Quantum Max Cut on a 4-regular graph with 10 vertices and 20 edges, with weights

On 10 qubits, hᵢⱼ = (1 − SWAPᵢⱼ)/2 projects on a singlet. Bound the top eigenvalue λ of Σ w hᵢⱼ over the 20 edges:
w = 3 on 1–6, 3–4, 3–7, 4–8, 5–10, 7–8
w = 2 on 1–2, 1–4, 2–6, 2–9, 4–5, 5–9, 6–7, 7–10, 9–10
w = 1 on 1–3, 2–3, 5–6, 8–9, 8–10

Bounds are rounded outwards (lower ones down, upper ones up). Percentages come from the printed bounds, and the share of λ that the matching achieves is rounded down.

Any state's score bounds λ from below. A maximum cut, {1,3,6,8,9,10} | {2,4,5,7}, misses 1–3, 1–6, 4–5, 8–9, 8–10, 9–10, and scores 31/2 as a product state. Singlets on the matching 1–6, 2–9, 3–7, 4–8, 5–10 leave 1/4 on the other edges, and score 14 + 27/4 = 20.75.

From above, a star of d edges has Σh ≤ (d+1)/2, so the positive parts of 2⟨h⟩ − 1 form a fractional matching. Its dual, yᵢ + yⱼ ≥ w with y = 3 on {4,7}, 2 on {1,5} and 1 on {2,6,9,10} (0 elsewhere), gives λ ≤ (41 + 14)/2 = 27.5.

Squares of Hermitian operators are nonnegative, and expand by h² = h and {hᵢⱼ, hᵢₖ} = (hᵢⱼ + hᵢₖ − hⱼₖ)/2. Images are under (1 10)(2 9)(3 8)(4 7)(5 6).
  (6 − 2h₂,₃ − 5h₂,₉)² = 36 − 15h₂,₃ − 30h₂,₉ − 5h₃,₉, weight 9, 2 images
  (8 − 3(h₁,₃ + h₂,₃) − 4(h₃,₄ + h₃,₇))² = 64 − 22.5(h₁,₃ + h₂,₃) − 28(h₃,₄ + h₃,₇) − 4.5h₁,₂ − 6(h₁,₄ + h₁,₇ + h₂,₄ + h₂,₇) − 8h₄,₇, weight 7, 2 images
  (8 − 3h₁,₄ − 4(h₃,₄ + h₄,₈) − 2h₄,₅)² = 64 − 24h₁,₄ − 30(h₃,₄ + h₄,₈) − 17h₄,₅ − 6(h₁,₃ + h₁,₈) − 3h₁,₅ − 4(h₃,₅ + h₅,₈) − 8h₃,₈, weight 23, 2 images
  (5 − 4h₁,₆ − h₅,₆ − 2h₆,₇)² = 25 − 18h₁,₆ − 6h₅,₆ − 11h₆,₇ − 2h₁,₅ − 4h₁,₇ − h₅,₇, weight 10, 2 images
  (6 − 4h₁,₆ − h₂,₆ − 2(h₅,₆ + h₆,₇))² = 36 − 22h₁,₆ − 7h₂,₆ − 13(h₅,₆ + h₆,₇) − 2(h₁,₂ + h₅,₇) − 4(h₁,₅ + h₁,₇) − (h₂,₅ + h₂,₇), weight 7, 2 images
  (3 − 2(h₁,₂ + h₁,₆ + h₂,₆))² = 9 − 6(h₁,₂ + h₁,₆ + h₂,₆), weight 91, 2 images
The weighted sum is ≥ 0, with constant 2×9×36 + 2×7×64 + 2×23×64 + 2×10×25 + 2×7×36 + 2×91×9 = 7130. Dropping non-edges, each coefficient of −h should reach 296w:
  1–2, 9–10: 7×4.5 + 7×2 + 91×6 = 591.5, short by 0.5 each
  1–3, 8–10: 7×22.5 + 23×6 = 295.5, short by 0.5 each
  1–4, 7–10: 7×6 + 23×24 = 594
  1–6, 5–10: 10×18 + 7×22 + 91×6 = 880, short by 8 each
  2–3, 8–9: 9×15 + 7×22.5 = 292.5, short by 3.5 each
  2–6, 5–9: 7×7 + 91×6 = 595
  2–9: 2×9×30 = 540, short by 52
  3–4, 7–8: 7×28 + 23×30 = 886, short by 2 each
  3–7, 4–8: 7×28 + 23×30 = 886, short by 2 each
  4–5, 6–7: 23×17 + 10×11 + 7×13 = 592
  5–6: 2×10×6 + 2×7×13 = 302
Since h ≤ 1, λ ≤ (7130 + 85)/296 = 24.375.

Diagonalization certifies 22.70147 ≤ λ ≤ 22.70148. Measured from the lower end, the stars are 21% off and these squares 7.4%. At level k of a hierarchy, a semidefinite program finds the best sum of squares of degree-k polynomials in Paulis or swaps:
  Pauli level 1 (25 moments): λ ≤ 29.6349, 31% off
  swap level 1 (355 moments): λ ≤ 22.8978, 0.86% off
  Pauli level 2 (355 moments, 0.2 s): λ ≤ 22.7622, 0.27% off
  swap level 1 plus products of two edges (1886 moments, 6 s): λ ≤ 22.70148, <0.001% off

Uncertified ⟨h⟩ at swap level 1 (in brackets, the top eigenstate), for one edge of each symmetry class: 0.31 (0.25) on 1–2, 0.38 (0.35) on 1–3, 0.33 (0.28) on 1–4, 0.90 (0.95) on 1–6, 0.33 (0.28) on 2–3, 0.29 (0.27) on 2–6, 0.94 (0.99) on 2–9, 0.63 (0.67) on 3–4, 0.77 (0.77) on 3–7, 0.43 (0.38) on 4–5, 0.42 (0.38) on 5–6.

Total spin 5 scores 0. For each lower total spin S, the top eigenvalue, and its bound from swap level 1 with ⟨hS²⟩ = S(S+1)⟨h⟩ imposed:
  S = 4, irrep [9,1], dimension 10 − 1 = 9: x/2 ≈ 7.750, where x⁴ − 38x³ + 508x² − 2820x + 5450 = 0; bound 7.753
  S = 3, irrep [8,2], dimension 45 − 10 = 35: 13.494; bound 14.078
  S = 2, irrep [7,3], dimension 120 − 45 = 75: 17.851; bound 18.832
  S = 1, irrep [6,4], dimension 210 − 120 = 90: 21.135; bound 21.795
  S = 0, irrep [5,5], dimension 252 − 210 = 42: 22.701; bound 22.882
Only S = 0 has a bound reaching λ.

By the printed squares alone, the matching achieves 20.75/24.375 ≥ 85.1% of λ.